The saturation field of the periodic Anderson model on the two-leg ladder

Spin-½ electrons move on an infinite one-dimensional lattice with sites A and B in each cell. Each site i also has a second orbital, labelled i′. Each cell's bonds, with the far end's cell offset in brackets, are of two types:
  α (legs): A–A(1), B–B(1), with t = 1
  β (rungs): A–B, with t = 0.5
Each site has three bonds.

  H = −Σ_bonds t T_ij + Σ_sites [U₂ d_i′ + ε′ n_i′ − v T_ii′],

with T_ij = Σ_σ (c†_iσ c_jσ + h.c.), n_i = n_i↑ + n_i↓ and d_i = n_i↑ n_i↓. Here U₂ = 2, ε′ = −1 and v = 0.5. There are n = 2 electrons per site, or 4 per cell. A field adds −ω times the total Sᶻ. What is the least ω = ω_c at which the state with all spins up is a ground state?

Bounds are rounded outwards (lower ones down, upper ones up), and Lanczos's values of Δ up. Percentages come from the printed bounds.

A lower bound on ω_c. The polarized state cannot hop, and is an eigenstate of H with energy −1 per site. If one flipped spin changes H by Δ, a dilute gas of them wins for ω < −Δ. Apply S⁻_A − S⁻_B, summed over the cells R with phase exp(ikR) at k = π. Lanczos's recursion from this state has the diagonal elements 0, 1/19, ≈0.13353, ≈0.035697, ≈0.17347 and squared couplings 9.5, 11377/1444, ≈8.3325, ≈6.5702. Numbers marked ≈ are rounded from exact fractions, which the later steps use. Two vectors give Δ = 1/38 − √(1/1444 + 9.5) ≤ −3.0560, and further ones −4.1127, −4.6357 and −4.8570.
A larger basis has every configuration, up to translation, that H reaches in a few steps from a flip within one site. With 152 of them, the lowest Δ is about −1.829 at k = 0, −2.239 at π/6, −3.112 at π/3, −3.876 at π/2, −4.467 at 2π/3, −4.840 at 5π/6 and −4.968 at π. At k = π the proved bounds are:
steps | configurations | ω_c is at least
1 | 26 | 3.1914
2 | 56 | 4.2817
3 | 88 | 4.7033
4 | 120 | 4.8798
6 | 184 | 5.0181
9 | 280 | 5.0840
12 | 376 | 5.1080
The flip can also fall apart. A hole at k = π changes H by at most −2.5700, and a distant down electron at k = 0 by at most −2.5700, so ω_c ≥ 5.14, which is better.

An upper bound. Spread the terms of one cell of H − ωSᶻ over equivalent places in a cluster operator h, or in several (I, II, …). The whole is then a positive sum of symmetric copies of these, so if all spins up is lowest in each, it is an exact ground state. The table has the least ω for which this was proved, with each type of term's total shared equally and with the shares optimized. In equal sharing, each of several clusters counts once for every symmetric copy that it has per cell. All sites are equivalent. Sites are named by position, so B1 is site B of cell 1.
row | sites | bonds | equal weights | optimized | excess over 5.14 | seconds
(a) | A0 A1; A0 B0 | 1α; 1β | 6.124 | 5.141 | 0.019% | 0.2
(b) | A0 B0 A1 | 1α 1β | 6.306 | 5.141 | 0.019% | 0.5
(c) | A0 B0 A1 B1 | 2α 2β | 5.141 | 5.141 | 0.019% | 6
(d) | A0 A1 B1 A2 | 2α 1β | 6.124 | 5.141 | 0.019% | 16

Row (a), with sites numbered from 1 as listed, has bonds α 12 in I and β 12 in II. At ω = 5.15, take
  h on I = −0.662(T_11′ + T_22′)/2 − 2 T_12 + 2.641(d_1′ + d_2′)/2 − 1.321(n_1′ + n_2′)/2 − 8.199(Sᶻ_1 + Sᶻ_2)/2 − 6.831(Sᶻ_1′ + Sᶻ_2′)/2.
  h on II = −0.338(T_11′ + T_22′)/2 − 0.5 T_12 + 1.359(d_1′ + d_2′)/2 − 0.679(n_1′ + n_2′)/2 − 2.101(Sᶻ_1 + Sᶻ_2)/2 − 3.469(Sᶻ_1′ + Sᶻ_2′)/2.
All spins up has −8.836 and −3.464. With Sᶻ lower by ½, 1, 3/2, … the lowest levels exceed that by about 0.003, 0.006, 2.29, 3.42, 5.70, 6.86, 10.94, 15.03 on I; 0.002, 0.003, 0.92, 1.67, 2.68, 3.41, 4.49, 5.57 on II. So ω_c ≤ 5.15. The table's 5.141 has a separate certificate, not shown, with less rounded coefficients.

Once optimized, all rows tie. Result: 5.14 ≤ ω_c ≤ 5.141. So no larger complex can lie more than 0.001 per flip below the best of the trial states. The upper bound comes from the separate certificate for row (a).